Bound states of a tree with one attractive vertex and four leads

The wires are AB, AC, BD, BE, EF of length 1. Half-infinite leads start at A, B, D and E. A continuous ψ has the energy ∫ψ′² + Σαψ(vertex)², with α = −1 at A; α = 0 at C; α = 1 at B, D, E and F. Count the levels λ = −κ² below the continuum, and bound them.

Bounds on λ and κ are rounded outwards (lower ones down, upper ones up), and for the supersolution κ coth κℓ is rounded down and κ/sinh κℓ up. Percentages and factors come from the printed bounds, and are rounded up.

For given vertex values, named after the vertices, the least energy is approached with ψ linear on the wires and nearly constant on the leads:

A² + 4B² + C² + 2D² + 3E² + 2F² − 2AB − 2AC − 2BD − 2BE − 2EF
= (C − A)² + 2(D − B/2)² + 2(F − E/2)² + (5/2)(E − 2B/5)² + (31/10)(B − 10A/31)² − (10/31)A².

With one negative square, there is exactly one negative level.

Cutting every wire at its midpoint lowers all levels, and forcing ψ = 0 at a vertex's neighbours raises the lowest. Either way, each attractive vertex is left at the centre of a star, whose κ solves one equation.

vertex | cut star | pinned star
A | κ[1 + 2 tanh(κ/2)] = 1, κ ≤ 0.624 | unbound: Σ1/ℓ = 2 ≥ 1

So λ₁ ≥ −0.390. No pinned star binds, though the network does.

For given vertex values, the least energy plus κ²∫ψ² is a quadratic form. Its matrix Q has the diagonal α + κ×(leads) + Σκ coth κℓ and the off-diagonals −κ/sinh κℓ. At κ = 0.23, (κ coth κℓ, κ/sinh κℓ) is (1.017, 0.992) for ℓ = 1. Rounded down and applied to (55, 16, 54, 8, 6, 3), Q gives

A: 1.264×55 − 0.992×(16 + 54) = 0.08
B: 4.281×16 − 0.992×(55 + 8 + 6) = 0.048
C: 1.017×54 − 0.992×55 = 0.358
D: 2.247×8 − 0.992×16 = 2.104
E: 3.264×6 − 0.992×(16 + 3) = 0.736
F: 2.017×3 − 0.992×6 = 0.099

Such a positive vector with no negative row (a supersolution) makes Q positive semidefinite, so λ₁ ≥ −0.0529. In general Q has one negative pivot for each level below −κ². Take the pivots from A to F.

At κ = 0.22 they are 1.25, 3.48, 0.053, 1.01, 0.518, 0.115, and at 0.219 the negative one is F's −0.86, so −0.04840 ≤ λ₁ ≤ −0.04796.

Against that upper bound, κ² of the deepest cut star overstates the binding energy by at most a factor of 8.2, and the supersolution, with κ set just above the numerical ground state's, overstates it by at most 11%.

With R the inverse of the zero-energy form's matrix, changing one α by −1/Rᵥᵥ makes that form singular, and a level passes through zero.

vertex | α | Rᵥᵥ | the count becomes
A | −1 | −31/10 | 0 for α ≥ −21/31 ≈ −0.677
B | 1 | 0 | 1 for every α
C | 0 | −21/10 | 0 for α ≥ 10/21 ≈ 0.476
D | 1 | 1/2 | 2 for α < −1
E | 1 | 2/5 | 2 for α < −3/2
F | 1 | 3/5 | 2 for α < −2/3